A particle in a polyomino of 14 squares with one partition

A B C D E F G
H I J K L M N

A to N are unit squares. A wall of zero thickness stands between F and M. Bound the lowest eigenvalue λ of the continuum −∇² in the lettered region, with ψ = 0 on its walls. Which shared edges matter most to the lower bound?

Bounds are rounded outwards (lower ones down, upper ones up). Gaps, losses and percentages come from the printed bounds.

Enlarging the region lowers λ, so the enclosing 7×2 box gives λ ≥ π²(1/49 + 1/4) ≥ 2.668. Rounding it into a disc of the same area 14 also lowers it (Faber–Krahn), so λ ≥ 2.4048²π/14 ≥ 1.297. Along a wall-to-wall chord of length ℓ, the kinetic energy is at least π²/ℓ² per unit probability. Summed over the axis-parallel chords through a point, 1/ℓ² is 1/49 + 1/4 = 53/196 in A, B, C, D, E, G, H, I, J, K, L and N; 1/49 + 1 = 50/49 in F and M. So λ ≥ 53π²/196 ≥ 2.668.

The inscribed 5×2 rectangle ABCDEHIJKL gives λ ≤ 29π²/100 ≤ 2.863. A better trial state mixes the normalized ground states of three rectangles, each extended by zero: u₁ on ABCDEHIJKL (5×2, level 2.863), u₂ on ABCDEFG (7×1, level 10.08) and u₃ on HIJKLMN (7×1, level 10.08). Where they overlap, (∫uᵢuⱼ, ∫∇uᵢ·∇uⱼ) is (0.515, 1.38) for u₁u₂ and u₁u₃. These are rounded to the safe side, and ψ = 100u₁ + u₂ + u₃ has ∫ψ² ≥ 10208 and ∫|∇ψ|² ≤ 29202.16, so λ ≤ 2.861.

Hersch's method gives each shared edge its own number p, and adds p∫ψ² over that edge to the energy on one side and −p∫ψ² on the other, which changes nothing in total. Each square then separates into intervals with these Robin coefficients at their ends (∞ at walls), and λ is at least the lowest square's level. The table gives each interval's two coefficients and its ground state, with rounded constants and coordinates measured within the square, and adds up the exact levels, each rounded down.

square | x ends: ground state | y ends: ground state | level ≥
A | (∞, −0.88): sin(0.593x) | (0, ∞): cos(πy/2) | 0.351 + 2.467 = 2.818
B | (0.88, −0.25): sin(0.581x + 0.58) | (0, ∞): cos(πy/2) | 0.337 + 2.467 = 2.804
C | (0.25, 0.11): cos(0.587x − 0.40) | (0, ∞): cos(πy/2) | 0.345 + 2.467 = 2.812
D | (−0.11, 0.56): cos(0.580x + 0.19) | (0, ∞): cos(πy/2) | 0.336 + 2.467 = 2.803
E | (−0.56, 2.64): sin(0.593(1−x) + 0.22) | (0, ∞): cos(πy/2) | 0.351 + 2.467 = 2.818
F | (−2.64, 0.88): cosh(2.65(1−x) + 0.34) | (∞, ∞): sin(πy) | −7.040 + 9.869 = 2.829
G | (−0.88, ∞): sin(0.593(1−x)) | (0, ∞): cos(πy/2) | 0.351 + 2.467 = 2.818
H | (∞, −0.88): sin(0.593x) | (∞, 0): sin(πy/2) | 0.351 + 2.467 = 2.818
I | (0.88, −0.25): sin(0.581x + 0.58) | (∞, 0): sin(πy/2) | 0.337 + 2.467 = 2.804
J | (0.25, 0.11): cos(0.587x − 0.40) | (∞, 0): sin(πy/2) | 0.345 + 2.467 = 2.812
K | (−0.11, 0.56): cos(0.580x + 0.19) | (∞, 0): sin(πy/2) | 0.336 + 2.467 = 2.803
L | (−0.56, 2.64): sin(0.593(1−x) + 0.22) | (∞, 0): sin(πy/2) | 0.351 + 2.467 = 2.818
M | (−2.64, 0.88): cosh(2.65(1−x) + 0.34) | (∞, ∞): sin(πy) | −7.040 + 9.869 = 2.829
N | (−0.88, ∞): sin(0.593(1−x)) | (∞, 0): sin(πy/2) | 0.351 + 2.467 = 2.818

Hence λ ≥ 2.803, set by D and K. Subdividing tightens this. Each row below uses the optimal p on its grid for the lower bound, and Rayleigh–Ritz with piecewise biquadratic functions for the upper one. Graded parts grow as 1:3:5:… from both ends.

parts per side | numbers p | functions | lower | upper | gap/upper | time
1 | 18 | 36 | 2.809 | 2.855 | 1.6% | 9 ms
2 equal | 92 | 184 | 2.813 | 2.833 | 0.71% | 20 ms
4 equal | 408 | 816 | 2.819 | 2.830 | 0.39% | 50 ms
8 equal | 1712 | 3424 | 2.8228 | 2.8283 | 0.19% | 0.1 s
8 graded | 1712 | 3424 | 2.8252 | 2.8275 | 0.081% | 0.1 s
16 graded | 7008 | 14016 | 2.82649 | 2.82720 | 0.025% | 0.7 s

The certificate's 2.803 closes 85% of the gap between the chords' 2.668 and the upper bound 2.82720.

The undivided squares give 2.809 with optimal p. Here one edge at a time is held at p = 0, a plain Neumann cut, and the others are re-optimized.

edge | size of its best p | λ ≥ | loss
E–F or L–M | 2.64 | 2.732 | 0.077
A–B or H–I | 0.88 | 2.754 | 0.055
D–E or K–L | 0.57 | 2.768 | 0.041
B–C or I–J | 0.25 | 2.794 | 0.015
C–D or J–K | 0.11 | 2.805 | 0.004
F–G or M–N | 0.88 | 2.809 | <0.001
A–H or B–I or C–J or D–K or E–L or G–N | 0 | 2.809 | <0.001